A strict-correlation bound on the ground state of five electrons hopping on 8 sites of a square lattice

A finite lattice model has five spin-½ electrons, at most two per site. The sites are A (1,0), B (0,1), C (1,1), D (2,1), E (0,2), F (1,2), G (2,2), H (3,2):

    A
  B C D
  E F G H

The gate-screened pair energy 120(1/r − 1/√(r² + 9)) is rounded to w = 82, 49, 27, 22, 13, 12, 10 at squared distances r² = 1, 2, 4, 5, 8, 9, 10. A pair on one site has w = 120. An attraction −w to D (−120 on the site itself) gives the rounded site energies v = A −49, B −27, C −82, D −120, E −22, F −49, G −82, H −49. With n_i counting the particles on site i, the Hamiltonian is Ĥ = T + Σ v_i n_i + W, where W is the total repulsion and T hops with amplitude −t = −30 along the bonds AC, BC, BE, CD, CF, DG, EF, FG, GH. E₀ is its lowest eigenvalue.

Bounds are rounded outwards (lower ones down, upper ones up). Gaps come from the printed numbers.

The pair energies are
    A   B   C   D   E   F   G   H
A 120  49  82  49  22  27  22  13
B     120  82  27  82  49  22  10
C         120  82  49  82  49  22
D             120  22  49  82  49
E                 120  82  27  12
F                     120  82  27
G                         120  82
H                             120

Upper bounds. Without hopping, the best configuration (list of occupied sites) is ADDEH, with repulsion 49 + 49 + 22 + 13 + 120 + 22 + 49 + 22 + 49 + 12 = 407 and site energy −360, so E₀ ≤ 47. A trial vector from diagonalizing 1568 states of least |S_z| gives E₀ ≤ −98.70, with ⟨n⟩ = A 0.89, B 0.37, C 0.46, D 0.77, E 0.72, F 0.28, G 0.59, H 0.91 (rounding makes them total 4.99). Gaps are relative to the 145.70 that hopping gains.

Lower bounds. For any potential u, Ĥ = (T + Σ (v_i + u_i) n_i) + (W − Σ u_i n_i). The first part describes free fermions, and is at least the sum of its lowest filled levels, which are rounded down here. The second is classical, and is at least its minimum over the 504 configurations.
1. Take u = 0. The filled levels sum to −2·158.83 − 2·105.90 − 94.92 = −624.38. The classical minimum is 335, at ABDEH. So E₀ ≥ −289.38 (gap 131%).
2. Take u = −v, which leaves bare hopping. The filled levels sum to −2·77.15 − 2·38.64 − 25.63 = −257.21. The classical minimum is 407 − 360 = 47, at ADDEH. So E₀ ≥ −210.21 (gap 77%).
3. Take the mean field of the trial occupations, Σ_{j≠i} w_ij ⟨n_j⟩ + 60⟨n_i⟩, rounded and shifted: u = (13, 37, 119, 78, 0, 84, 84, 0). The filled levels sum to −2·81.18 − 2·58.38 − 46.41 = −325.53. The classical minimum is 349 − 212 = 137, at ABDFH. So E₀ ≥ −188.53 (gap 62%).
4. Maximize over u, which is Kohn–Sham theory with the strictly correlated functional, and round: u = (1, 12, 87, 87, 0, 39, 82, 5). The filled levels sum to −2·90.83 − 2·62.74 − 54.18 = −361.32. The classical minimum is 349 − 144 = 205, at ABDFH (tied with ACEGH and ADEGH). So E₀ ≥ −156.32 (gap 40%).

Before u is rounded, mixtures of the free ground states and of the classical minima share one density, A 1.00, B 0.42, C 0.53, D 0.47, E 0.58, F 0.42, G 0.58, H 1.00 (uncertified). The determinant of the filled levels is itself a trial state, with energy at most −70.5. The gap of 57.62 has two sources: the trial vector lies 18.29 above step 4's sum of levels and 39.33 above its classical minimum. Eight of the vector's likeliest configurations are
configuration | repulsion W | Σu | W − Σu above its minimum | probability
ADEGH | 380 | 175 | 0 | 0.072
ACDEH | 402 | 180 | 17 | 0.064
ACEGH | 380 | 175 | 0 | 0.062
ADEFH | 352 | 132 | 15 | 0.053
ADDEH | 407 | 180 | 22 | 0.043
ABDFH | 349 | 144 | 0 | 0.042
ABDEH | 335 | 105 | 25 | 0.036
ABDGH | 405 | 187 | 13 | 0.031

Changing the hopping, with u optimized anew and each gap relative to that hopping's gain:
t | E₀ ≥, with u = 0 | E₀ ≥, best u | E₀ ≤ | gap
2 | −152.0 | 43.30 | 45.71 | 187%
5 | −157.0 | 28.00 | 39.39 | 150%
15 | −196.1 | −41.35 | −3.83 | 74%
30 | −289.4 | −156.32 | −98.70 | 40%
50 | −438.8 | −313.61 | −250.64 | 21%
200 | −1696.8 | −1570.84 | −1506.94 | 4.1%